Casimir bounds for Cu₉Cr₃ as a polyhedron of 8 triangles and 6 quadrilaterals

Sites 1, 3…7, 9, 10, 12 are Cu²⁺ (s = 1/2); sites 2, 8, 11 are Cr³⁺ (s = 3/2). H = Σ J Sᵢ·Sⱼ over 24 bonds (model values, cm⁻¹):
J = 100 on 1–4, 1–5, 3–4, 3–6, 4–5, 4–6, 5–6, 5–7, 6–7, 9–10, 9–12, 10–12
J = 20 on 1–2, 1–11, 2–3, 2–9, 2–10, 3–8, 7–8, 7–11, 8–9, 8–12, 10–11, 11–12
Bound E₀, the lowest of its 32,768 energies, by splitting H into solvable pieces.

Bounds are rounded outwards (lower ones down, upper ones up). Gaps, the slack and its shares come from the printed numbers.

If H is a sum of pieces, E₀ is at least the sum of their lowest eigenvalues. S(A) sums the spins on the sites A, so S(A)² = Σ s(s+1) + 2Σ Sᵢ·Sⱼ. Two such spins of sizes a and b, coupled to c (written a ⊗ b → c), have S(A)·S(B) = [c(c+1) − a(a+1) − b(b+1)]/2. Images are under the 6 symmetries generated by (2 11)(3 7)(4 5)(9 12) and (1 3)(5 6)(8 11)(9 10).

Minimizing each bond, E₀ ≥ −12×20×(1/2)×(3/2 + 1) − 12×100×(1/2)×(1/2 + 1) = −1200. That would need S₁·S(2,4,5,11) = −2×1.25 − 2×0.75 = −4, below its minimum −2.5.

A star is a site with some of its neighbours. A linear program shares the couplings among stars:
  20 S₁·S(2,4,5,11) ≥ −20×(1/2)×(4 + 1) = −50; likewise S₃·S(2,4,6,8) and S₇·S(5,6,8,11)
  50 S₄·S(1,3,5,6) ≥ −50×(1/2)×(2 + 1) = −75; likewise S₅·S(1,4,6,7) and S₆·S(3,4,5,7)
  20 S₉·S(2,10,12) ≥ −20×(1/2)×(5/2 + 1) = −35 [6 images]
  30 S₁·S(4,5) ≥ −30×(1/2)×(1 + 1) = −30; likewise S₃·S(4,6) and S₇·S(5,6)
  10 S₉·S(10,12) ≥ −10×(1/2)×(1 + 1) = −10; likewise S₁₀·S(9,12) and S₁₂·S(9,10)
Pairs in several pieces get their full J: 50 + 30 + 20 = 100 on 1–4; 2×50 = 100 on 4–5; 4×20 + 2×10 = 100 on 9–10 (and pairs equivalent by symmetry). So E₀ ≥ −3×50 − 3×75 − 6×35 − 3×30 − 3×10 = −705. No weights do better: ⟨Sᵢ·Sⱼ⟩ = −0.75 on 1–2, 1–11, 2–3, 2–9, 2–10, 3–8, 7–8, 7–11, 8–9, 8–12, 10–11, 11–12; −0.5 on 1–4, 1–5, 3–4, 3–6, 5–7, 6–7, 9–10, 9–12, 10–12; −0.25 on 4–5, 4–6, 5–6 obeys all such inequalities at this energy. But it makes S(9,10,12)² = 2.25 + 2×(−3×0.5) = −0.75, below its minimum 0.75.

Adding triangles:
  20 S₁·S(2,4,5,11) ≥ −20×(1/2)×(4 + 1) = −50; likewise S₃·S(2,4,6,8) and S₇·S(5,6,8,11)
  40 S(1,4,5)² ≥ 40×(1/2)×(3/2) = 30; likewise S(3,4,6)² and S(5,6,7)²
  10 S(2,9,10)² ≥ 10×(1/2)×(3/2) = 7.5; likewise S(8,9,12)² and S(10,11,12)²
  10 S(4,5,6)² ≥ 10×(1/2)×(3/2) = 7.5
  40 S(9,10,12)² ≥ 40×(1/2)×(3/2) = 30
Pairs in several pieces get their full J: 80 + 20 = 100 on 1–4, 4–5, 9–10 (and pairs equivalent by symmetry). Subtract the squares' s(s+1) terms, 570×0.75 + 30×3.75 = 540. So E₀ ≥ −3×50 + 3×30 + 3×7.5 + 7.5 + 30 − 540 = −540. Bicliques such as S(1,3)·S(2,4) gain nothing.

S(A)², S(B)² and S(A)·S(B) commute, so mixed pieces are solvable too, bonded or not:
  −1.2 S(1,2,11)·S(4,5,6) + 0.1 S(1,2,11)² + 1.4 S(4,5,6)² is least at 5/2 ⊗ 1/2 → 3: −1.2×1.25 + 0.1×8.75 + 1.4×0.75 = 0.425 [3 images]
  1.2 S(1,3,7)·S(4,5,6) + 4.5 S(4,5,6)² is least at 3/2 ⊗ 1/2 → 1: 1.2×(−1.25) + 4.5×0.75 = 1.875
  19.8 S₁·S(2,4,5,11) + 1.2 S(2,4,5,11)² is least at 1/2 ⊗ 4 → 7/2: 19.8×(−2.5) + 1.2×20 = −25.5 [3 images]
  20 S(2,12)·S(9,10) + 30 S(9,10)² is least at 2 ⊗ 1 → 1: 20×(−3) + 30×2 = 0 [3 images]
  40.1 S(1,4,5)² ≥ 40.1×(1/2)×(3/2) = 30.075; likewise S(3,4,6)² and S(5,6,7)²
  −1.3 S(2,8,11)² ≥ −1.3×(9/2)×(11/2) = −32.175
  −2.4 S₂·S₄ ≥ −2.4×(3/2)×(1/2) = −1.8; likewise S₅·S₁₁ and S₆·S₈
Pairs in several pieces get their full J: 19.8 + 0.2 = 20 on 1–2; 80.2 + 19.8 + 1.2 − 1.2 = 100 on 1–4; 1.2 − 1.2 = 0 on 1–6; 2×2.4 − 2×1.2 − 2.4 = 0 on 2–4; 2.4 − 2×1.2 = 0 on 2–5; 2.4 + 0.2 − 2.6 = 0 on 2–8; 80.2 + 9 + 3×2.8 + 2.4 = 100 on 4–5; 60 + 2×20 = 100 on 9–10 (and pairs equivalent by symmetry). Subtract the squares' s(s+1) terms, 574.5×0.75 + 3.9×3.75 = 445.5. So E₀ ≥ 3×0.425 + 1.875 − 3×25.5 + 3×30.075 − 32.175 − 3×1.8 − 445.5 = −466.2.

Any state's mean energy bounds E₀ from above. A collinear state with 2, 4, 5, 8, 9, 11 down frustrates 2–9, 3–6, 4–5, 6–7, 8–9, 10–12 and gives −8×25 − 10×15 + 2×15 + 4×25 = −220. In a coupled state Sᵢ acts as gᵢS(A) (projection theorem), with g = 1 at first. Joining A to B adds the energy K times the product S(A)·S(B), where K = Σ J gᵢgⱼ over the bonds between them:
  Align S(1,7) to 1: g = 1/2.
  Align S(2,8) to 3: g = 1/2.
  Align S(3,9) to 1: g = 1/2.
  S₄ with S₆, 1/2 ⊗ 1/2 → 0: product (0 − 0.75 − 0.75)/2 = −0.75, K = 100, energy −75.
  S₁₀ with S₁₂, 1/2 ⊗ 1/2 → 0: product (0 − 0.75 − 0.75)/2 = −0.75, K = 100, energy −75.
  S(1,7) with S₅, 1 ⊗ 1/2 → 1/2: product (0.75 − 2 − 0.75)/2 = −1, K = 2×100×(1/2) = 100, energy −100; g scales by (2 − 1)/0.75 = 4/3 and −1/3.
  S(2,8) with S(3,9), 3 ⊗ 1 → 2: product (6 − 12 − 2)/2 = −4, K = 4×20×(1/2)×(1/2) = 20, energy −80; g scales by (12 − 4)/6 = 4/3 and −1/3.
  S(2,3,8,9) with S₁₁, 2 ⊗ 3/2 → 7/2: product (15.75 − 6 − 3.75)/2 = 3, K = 0, energy 0; g scales by (6 + 3)/15.75 = 4/7 and 3/7.
  S(1,5,7) with S(2,3,8,9,11), 1/2 ⊗ 7/2 → 3: product (12 − 0.75 − 15.75)/2 = −2.25, K = 2×20×(8/21)×(2/3) + 2×20×(3/7)×(2/3) = 1360/63, energy −340/7.
So E₀ ≤ −2×75 − 100 − 80 − 340/7 = −2650/7, with S = 3 carried by S(1,2,3,5,7,8,9,11).

method | certified E₀ | relative gap to −403.57
24 bonds | ≥ −1200.00 | 197%
+ 132 stars | ≥ −705.00 | 75%
+ 8 triangles | ≥ −540.00 | 34%
+ 12 bicliques | ≥ −540.00 | 34%
17 pieces as above | ≥ −466.20 | 16%
best mixed pieces found on pairs, ≤ 6 connected sites, stars or bicliques (0.2 s) | ≥ −463.60 | 15%
SDP, ⟨O†O⟩ ≥ 0 for O linear in the spins (16 moments, <0.1 s) | ≥ −682.34 | 69%
SDP, O quadratic (318 moments, 0.3 s) | ≥ −429.60 | 6.4%
collinear | ≤ −220.00 | 45%
coupled | ≤ −378.57 | 6.2%
diagonalization (blocks ≤ 1232, 2 s) | −403.58 to −403.57 | 0

Uncertified ⟨Sᵢ·Sⱼ⟩, averaged over images, in the ground state (coupled state in brackets): −0.79 (−0.74) on 1–2, −0.20 (−0.17) on 1–4, −0.37 (−0.33) on 2–9, −0.24 (−0.25) on 4–5, −0.25 (−0.25) on 9–10. The last split's slack, −403.57 + 466.2 = 62.63, divides among its pieces by how far their means in that state (from unrounded correlations) exceed their minima:
piece | mean | minimum | share with images
40.1 S(1,4,5)² | 39.45 | 30.075 | 45%
20 S(2,12)·S(9,10) + 30 S(9,10)² | 5.3 | 0 | 25%
19.8 S₁·S(2,4,5,11) + 1.2 S(2,4,5,11)² | −22.5 | −25.5 | 14%
−2.4 S₂·S₄ | −0.7 | −1.8 | 5%
−1.2 S(1,2,11)·S(4,5,6) + 0.1 S(1,2,11)² + 1.4 S(4,5,6)² | 1.4 | 0.425 | 5%
−1.3 S(2,8,11)² | −29.6 | −32.175 | 4%
1.2 S(1,3,7)·S(4,5,6) + 4.5 S(4,5,6)² | 2.46 | 1.875 | 1%
Rounding makes the shares total 99%.

Diagonalization finds S = 3 for the ground state. It puts other total spins, led by 2, above −398.23, so at least 5.34 cm⁻¹ higher.